A sum of squares for the Majorana–Hubbard model on an infinite chain of linked squares

The γᵢ are Hermitian, with γᵢγⱼ + γⱼγᵢ = 2δᵢⱼ, and both fermion parities are allowed. A string is a Hermitian product such as iγ₁γ₂, and squares to 1. H is the sum of h over all shifts of the site numbers by multiples of 4. Enclose the ground-state energy per cell, e₀, for
  (a) h = −2iγ₁γ₂ − 2iγ₁γ₃ + 3iγ₂γ₄ + 3iγ₃γ₄ − 2iγ₄γ₅ − γ₁γ₂γ₃γ₄
  (b) h = −iγ₁γ₂ − iγ₁γ₃ − iγ₂γ₄ − iγ₃γ₄ − iγ₄γ₅ − 2γ₁γ₂γ₃γ₄

Bounds are rounded outwards (lower ones down, upper ones up). Unless stated otherwise, percentages come from the rounded numbers as printed.

(a) Giving each term its own lowest eigenvalue, e₀ ≥ −13. The aim is to write the energy as a constant plus squares A†A, whose means cannot be negative. H is unchanged by shifts. Average the ground state over them, and write ≃ between operators that then have equal means. Take
  A₁ = 2 + 6iγ₁γ₂ − 6iγ₁γ₃ − 9γ₁γ₂γ₃γ₄ − 4γ₂γ₃ + 2iγ₁γ₂γ₃γ₅
    A₁†A₁ = 177 − 24iγ₁γ₂ − 72iγ₁γ₃ − 36γ₁γ₂γ₃γ₄ + 108iγ₃γ₄ + 108iγ₂γ₄ − 36iγ₄γ₅ − 16iγ₁γ₅
  A₂ = 2 − 4iγ₄γ₅ + γ₁γ₄ − 3γ₄γ₆
    A₂†A₂ = 30 − 16iγ₄γ₅ + 8iγ₁γ₅ − 24iγ₅γ₆ ≃ 30 − 16iγ₄γ₅ + 8iγ₁γ₅ − 24iγ₁γ₂
Let W = A₁†A₁ + 2A₂†A₂, and compare it with the energy term by term:
operator | coefficient in W | in 36h
iγ₁γ₂ | −24 + 2·(−24) = −72 | −72
iγ₁γ₃ | −72 | −72
iγ₂γ₄ | 108 | 108
iγ₃γ₄ | 108 | 108
iγ₄γ₅ | −36 + 2·(−16) = −68 | −72
γ₁γ₂γ₃γ₄ | −36 | −36
iγ₁γ₅ | −16 + 2·8 = 0 | 0
1 | 177 + 2·30 = 237 | 0
So 36h ≃ W − 237 − 4iγ₄γ₅. As ⟨W⟩ ≥ 0 and no string's mean exceeds 1 in size, e₀ ≥ (−237 − 4)/36 = −241/36 ≥ −6.6945.

For an upper bound, start from the state with iγ₁γ₂ = 1, iγ₃γ₄ = −1, repeated every four sites. With c = cos θ and s = sin θ, U = exp(iθG/2) has U†PU = cP + i·sPG if P anticommutes with G. Apply U, with all its repeats, in turn for
  G = iγ₃γ₅, c₁ = 24/25, s₁ = 7/25
  G = iγ₂γ₃, c₂ = 40/41, s₂ = −9/41
Only products of the fixed strings have nonzero means in the starting state, so ⟨iγ₁γ₂⟩ = c₁c₂ = 192/205, ⟨iγ₁γ₃⟩ = ⟨iγ₂γ₄⟩ = c₁s₂ = −216/1025, ⟨iγ₃γ₄⟩ = −c₁c₂ = −192/205, ⟨iγ₄γ₅⟩ = s₁ = 7/25, ⟨γ₁γ₂γ₃γ₄⟩ = c₁² = 576/625. This gives ⟨h⟩ = −2·(192/205) − 2·(−216/1025) + 3·(−216/1025) + 3·(−192/205) − 2·(7/25) − 576/625 ≤ −6.3752.

Hence −6.6945 ≤ e₀ ≤ −6.3752, a gap of 5.0% of the trial energy's depth below the spectrum's mean (at 0). A ring of 16 sites gives −6.476 (uncertified). Of the unrounded lower bound's slack in that ring, in shares rounded to add up, the squares in turn hold 25%, 42%, and the leftover terms 33%.

(b) Term by term, e₀ ≥ −7. Average as before. Take
  A₁ = 1 + 3iγ₁γ₃ − 3iγ₂γ₄ − γ₁γ₂γ₃γ₄ + γ₂γ₃ + γ₁γ₄ − γ₂γ₅
    A₁†A₁ = 23 + 12iγ₁γ₃ − 12iγ₂γ₄ − 22γ₁γ₂γ₃γ₄ − 12iγ₁γ₂ − 12iγ₃γ₄ − 6iγ₄γ₅ + 2γ₁γ₃γ₄γ₅ − 2γ₁γ₂γ₄γ₅
  A₂ = 3 + iγ₁γ₂ − iγ₁γ₃ − 10iγ₄γ₅ − 10γ₄γ₇
    A₂†A₂ = 211 + 6iγ₁γ₂ − 6iγ₁γ₃ − 60iγ₄γ₅ + 20γ₁γ₂γ₄γ₅ − 20γ₁γ₃γ₄γ₅ − 200iγ₅γ₇ ≃ 211 + 6iγ₁γ₂ − 206iγ₁γ₃ − 60iγ₄γ₅ + 20γ₁γ₂γ₄γ₅ − 20γ₁γ₃γ₄γ₅
Let W = 10A₁†A₁ + A₂†A₂:
operator | in W | in 120h
iγ₁γ₂ | 10·(−12) + 6 = −114 | −120
iγ₁γ₃ | 10·12 − 206 = −86 | −120
iγ₂γ₄ | 10·(−12) = −120 | −120
iγ₃γ₄ | 10·(−12) = −120 | −120
iγ₄γ₅ | 10·(−6) − 60 = −120 | −120
γ₁γ₂γ₃γ₄ | 10·(−22) = −220 | −240
γ₁γ₃γ₄γ₅ | 10·2 − 20 = 0 | 0
γ₁γ₂γ₄γ₅ | 10·(−2) + 20 = 0 | 0
1 | 10·23 + 211 = 441 | 0
So 120h ≃ W − 441 − 6iγ₁γ₂ − 34iγ₁γ₃ − 20γ₁γ₂γ₃γ₄. Thus e₀ ≥ (−441 − 6 − 34 − 20)/120 = −4.175.

For an upper bound, start from the state with iγ₁γ₃ = iγ₂γ₄ = 1, repeated every four sites. Apply U, with all its repeats, for
  G = iγ₂γ₅, c₁ = 40/41, s₁ = −9/41
Then ⟨iγ₁γ₂⟩ = ⟨iγ₃γ₄⟩ = 0, ⟨iγ₁γ₃⟩ = ⟨iγ₂γ₄⟩ = c₁ = 40/41, ⟨iγ₄γ₅⟩ = −s₁ = 9/41, ⟨γ₁γ₂γ₃γ₄⟩ = c₁² = 1600/1681. This gives ⟨h⟩ = −40/41 − 40/41 − 9/41 − 2·(1600/1681) = −6849/1681 ≤ −4.0743.

Hence −4.175 ≤ e₀ ≤ −4.0743, a gap of 2.5% of the trial energy's depth below the spectrum's mean (at 0). A ring of 16 sites gives −4.088. The squares hold 24%, 7%, and the leftover terms 69%.